Two-sided bounds on the ionization energies of CdH₂

CdH₂ is linear, in the order H–Cd–H along z. It has Cd–H = 1.68 Å. Ĥ is the Coulomb Hamiltonian of 4 electrons (18 more are frozen) in 20 orbitals: 3σg² 2σu² of Hartree–Fock (RHF) in def2-TZVP (whose core potential replaces a further 28 electrons, not counted in the labels), and the span of their 18 most occupied MP2 natural virtuals. Its rounded integrals define a finite-basis problem, not the continuum one. Energies are in eV, with totals counted from E(RHF) = −167.988 Eh. The lowest Fock levels are 3σg −11.91, 2σu −10.51, 2πu 5.24, 4σg 6.09, 3σu 9.32 and 5σg 9.45. Percentages are uncertified weights of vectors in excitations i → a of the RHF determinant (only the largest are listed).

ψ is the lowest of 1952 ¹Ag states (in D₂h). Bound the vertical ionization energies I₁ ≤ I₂ ≤ …, counted within each symmetry, to ²B₁u and ²Ag states of CdH₂⁺ in the same orbitals, with trial spaces of up to n + 1 holes and n particles (1h, 2h1p, …) and sharp floors under higher levels. Bounds are rounded outwards. Widths are taken from the printed bounds; other table entries, intermediate steps and diagnostics use unrounded values.

As exceptions, the intervals for I + ε and comparisons between bounds come from the printed numbers. In the tables, the Ritz value θ₁ is an upper bound, and so is rounded up.

A converged Temple bound fixes ψ's energy at −1.5019. Counted from there, Ritz values θ_j are upper bounds on I_j. Let W be the Gram matrix of their residuals, with W₁₁ = σ₁². Let β_m be level m + 1, rounded down after an untimed diagonalization and proved by a Cholesky factorization, so that I_(m+1) ≥ β_m. If θ_m < β_m, the eigenvalues of the m×m matrix θ_j δ_jk − W_jk/√((β_m − θ_j)(β_m − θ_k)) are lower bounds on I₁ to I_m (Lehmann; Temple for m = 1).

²B₁u has 417 states, beginning with 91% 2σu hole, 87% 3σg 2σu → 4σg, 67% 3σg 2σu → 4σg and 40% 2σu² → 3σu, and β₁ = 21.09, β₂ = 23.72 and β₃ = 24.55. The bare 2σu hole has θ = 10.512 + 1.502, and 37% of its variance is from 2h1p terms; its largest part is 15% 3σg 2σu → 4σg. At 3h2p, θ₁ = 10.280, θ₂ = 21.169, W₁₁ = 2.571, W₂₂ = 4.163 and |W₁₂| = 1.500. Temple gives I₁ ≥ 10.280 − 2.571/(21.09 − 10.280) ≈ 10.04. For m = 2 the diagonal is 10.280 − 2.571/13.440 = 10.09 and 21.169 − 4.163/2.551 = 19.54, and the coupling 1.500/√(13.440×2.551) = 0.256, so I₁ ≥ 10.08 and I₂ ≥ 19.54.
space | size | ms | θ₁ | σ₁ | I₁ ≥ (m = 1) | I₁ ≥ (m = 2) | I₁ ≥ (m = 3) | I₂ without β₁
1h | 1 | 0.4 | 12.02 | 7.01 | 6.60 | – | – | –
2h1p | 19 | 0.5 | 10.90 | 5.40 | 8.02 | −4.43 | – | [8.96, 22.28]
3h2p | 133 | 1 | 10.29 | 1.60 | 10.04 | 10.08 | −38.79 | [19.54, 21.17]
At 3h2p, m = 3 is 200 times looser than Temple.

²Ag has 418 states, beginning with 90% 3σg hole, 44% 2σu² → 4σg and 37% 2σu² → 4σg, and β₁ = 19.00 and β₂ = 24.03. The bare 3σg hole has θ = 11.912 + 1.502, and 23% of its variance is from 2h1p terms; its largest part is 8.2% 2σu² → 4σg. At 2h1p, Temple gives I₁ ≥ 12.429 − 6.443²/(19.00 − 12.429) ≈ 6.11.
space | size | ms | θ₁ | σ₁ | I₁ ≥ (m = 1) | I₁ ≥ (m = 2)
1h | 1 | 0.5 | 13.42 | 7.68 | 2.85 | –
2h1p | 19 | 0.6 | 12.43 | 6.44 | 6.11 | 8.22
3h2p | 133 | 1 | 11.64 | 1.46 | 11.34 | 11.46
At 3h2p, m = 2 is 1.7 times as tight as Temple.

The best bounds, including those from β, compare with Koopmans' theorem (ε is the Fock level, as rounded) as follows, for the distinct tabulated levels enclosed to within 2 eV:
state | largest part | I | width/I | Koopmans' −ε | I + ε
1 ²B₁u | 91% 2σu hole | [10.08, 10.29] | 2.1% | 10.51 | [−0.43, −0.22]
1 ²Ag | 90% 3σg hole | [11.46, 11.64] | 1.6% | 11.91 | [−0.45, −0.27]
2 ²B₁u | 87% 3σg 2σu → 4σg | [21.09, 21.17] | 0.38% | – | –